Bound states of a tree with twelve attractive vertices and two leads

The wires are AB, DE, EG, FH, HK, JL, KM of length 1; AC, BD, CF, GI, HJ, MN of length 2. Half-infinite leads start at B and J. A continuous ψ has the energy ∫ψ′² + Σαψ(vertex)², with α = −3/2 at D, F, K and N; α = −1 at A, C, G, H and L; α = −1/2 at E, I and M; α = 0 at B and J. Count the levels λ = −κ² below the continuum, and bound them.

Bounds on λ and κ are rounded outwards (lower ones down, upper ones up), and for the supersolution κ coth κℓ is rounded down and κ/sinh κℓ up. Percentages and factors come from the printed bounds, and are rounded up.

For given vertex values, named after the vertices, the least energy is approached with ψ linear on the wires and nearly constant on the leads:

A²/2 + 3B²/2 + 3E²/2 + G²/2 + 3H²/2 + 3J²/2 + K²/2 + M² − N² − 2AB − AC − BD − CF − 2DE − 2EG − 2FH − GI − HJ − 2HK − 2JL − 2KM − MN
= −(N + M/2)² + (5/4)(M − 4K/5)² − (3/10)(K + 10H/3)² + (1/2)(A − 2B − C)² − (1/2)(B + 2C + D)² + (3/2)(C + 2D/3 − F/3)² − (1/6)(D + 6E − 2F)² + (15/2)(E − 4F/15 − 2G/15)² − (1/30)(F + 8G + 30H)² + (5/2)(G + 16H/5 − I/5)² − (1/10)(I − 16H)² + (209/6)(H − 3J/209)² + (312/209)(J − 209L/312)² − (209/312)L².

With seven negative squares, there are exactly seven negative levels.

Cutting every wire at its midpoint lowers all levels, and forcing ψ = 0 at a vertex's neighbours raises the lowest. Either way, each attractive vertex is left at the centre of a star, whose κ solves one equation.

vertex | cut star | pinned star
A, G | κ[tanh(κ/2) + tanh(κ)] = 1, κ ≤ 0.888 | unbound: Σ1/ℓ = 3/2 ≥ 1
C | κ[2 tanh(κ)] = 1, κ ≤ 0.772 | unbound: Σ1/ℓ = 1 ≥ 1
D, F | κ[tanh(κ/2) + tanh(κ)] = 3/2, κ ≤ 1.133 | unbound: Σ1/ℓ = 3/2 ≥ 3/2
E | κ[2 tanh(κ/2)] = 1/2, κ ≤ 0.723 | unbound: Σ1/ℓ = 2 ≥ 1/2
H | κ[2 tanh(κ/2) + tanh(κ)] = 1, κ ≤ 0.745 | unbound: Σ1/ℓ = 5/2 ≥ 1
I | κ[tanh(κ)] = 1/2, κ ≤ 0.772 | unbound: Σ1/ℓ = 1/2 ≥ 1/2
K | κ[2 tanh(κ/2)] = 3/2, κ ≤ 1.307 | unbound: Σ1/ℓ = 2 ≥ 3/2
L | κ[tanh(κ/2)] = 1, κ ≤ 1.544 | unbound: Σ1/ℓ = 1 ≥ 1
M | κ[tanh(κ/2) + tanh(κ)] = 1/2, κ ≤ 0.602 | unbound: Σ1/ℓ = 3/2 ≥ 1/2
N | κ[tanh(κ)] = 3/2, κ ≤ 1.622 | κ[coth(2κ)] = 3/2, κ ≥ 1.49

So −2.64 ≤ λ₁ ≤ −2.22.

For given vertex values, the least energy plus κ²∫ψ² is a quadratic form. Its matrix Q has the diagonal α + κ×(leads) + Σκ coth κℓ and the off-diagonals −κ/sinh κℓ. At κ = 1.51, (κ coth κℓ, κ/sinh κℓ) is (1.664, 0.702) for ℓ = 1; (1.517, 0.148) for ℓ = 2. Rounded down and applied to (1, 1, 1, 1, 1, 1, 1, 1, 1, 1, 2, 2, 2, 20), Q gives

A: 2.181×1 − 0.702×1 − 0.148×1 = 1.331
B: 4.691×1 − 0.702×1 − 0.148×1 = 3.841
C: 2.034×1 − 0.148×(1 + 1) = 1.738
D: 1.681×1 − 0.148×1 − 0.702×1 = 0.831
E: 2.828×1 − 0.702×(1 + 1) = 1.424
F: 1.681×1 − 0.148×1 − 0.702×1 = 0.831
G: 2.181×1 − 0.702×1 − 0.148×1 = 1.331
H: 3.845×1 − 0.702×(1 + 2) − 0.148×1 = 1.591
I: 1.017×1 − 0.148×1 = 0.869
J: 4.691×1 − 0.148×1 − 0.702×2 = 3.139
K: 1.828×2 − 0.702×(1 + 2) = 1.55
L: 0.664×2 − 0.702×1 = 0.626
M: 2.681×2 − 0.702×2 − 0.148×20 = 0.998
N: 0.017×20 − 0.148×2 = 0.044

Such a positive vector with no negative row (a supersolution) makes Q positive semidefinite, so λ₁ ≥ −2.2801. In general Q has one negative pivot for each level below −κ². Take the pivots from A to N.

At κ = 1.502 they are 2.17, 4.44, 2.01, 1.66, 2.52, 1.66, 1.97, 3.53, 0.998, 4.66, 1.68, 0.553, 2.37, 6.6×10⁻⁶, and at 1.501 the negative one is N's −0.0010, so −2.2561 ≤ λ₁ ≤ −2.2530.
At κ = 0.932 they are 1.25, 2.58, 0.869, 0.717, 0.996, 0.651, 0.494, 1.37, 0.301, 3.12, 0.484, 0.027, −0.139, 0.110, and at 0.931 the negative ones are M's −0.18 and N's −0.032, so −0.8687 ≤ λ₂ ≤ −0.8667.
At κ = 0.887 they are 1.19, 2.42, 0.777, 0.648, 0.804, 0.565, 0.226, 1.06, 0.013, 2.98, 0.174, −0.050, 0.747, −0.689, and at 0.886 the negative ones are I's −0.0031, L's −0.0098 and N's −0.69, so −0.7868 ≤ λ₃ ≤ −0.7849.
At κ = 0.871 they are 1.17, 2.37, 0.743, 0.624, 0.730, 0.533, 0.095, 0.927, −0.632, 2.93, 0.133, −0.084, −0.116, 0.284, and at 0.87 the negative ones are I's −0.75, L's −0.091, M's −0.18 and N's −0.015, so −0.7587 ≤ λ₄ ≤ −0.7569.
At κ = 0.637 they are 0.877, 1.52, 0.208, 0.225, −2.13, −0.202, 1.93, 4.91, 0.145, 2.48, 0.555, −0.223, −0.188, 0.041, and at 0.636 the negative ones are E's −2.2, F's −0.21, L's −0.22, M's −0.20 and N's −0.020, so −0.4058 ≤ λ₅ ≤ −0.4044.
At κ = 0.529 they are 0.766, 1.10, −0.126, 0.417, −0.505, 5.08, 0.987, 1.39, −0.039, 2.29, 0.638, −0.307, −0.164, 0.238, and at 0.528 the negative ones are C's −0.13, E's −0.54, I's −0.041, L's −0.31, M's −0.22 and N's −0.037, so −0.2799 ≤ λ₆ ≤ −0.2787.
At κ = 0.23 they are 0.552, 0.0035, −215, −0.057, 18.8, 0.157, 0.112, −26.3, −0.335, 1.84, 0.756, −0.522, −0.236, 0.023, and at 0.229 the negative ones are C's −2317, D's −0.058, H's −28, I's −0.34, L's −0.52, M's −0.24 and N's −0.0013, so −0.05290 ≤ λ₇ ≤ −0.05244.

Against those upper bounds, κ² of the deepest cut stars overstates the binding energies by at most 17%, a factor of 2.8, a factor of 2.2, 70%, a factor of 3.2, a factor of 2.9 and a factor of 16, and the supersolution, with κ set just above the numerical ground state's, overstates the first by at most 1.3%.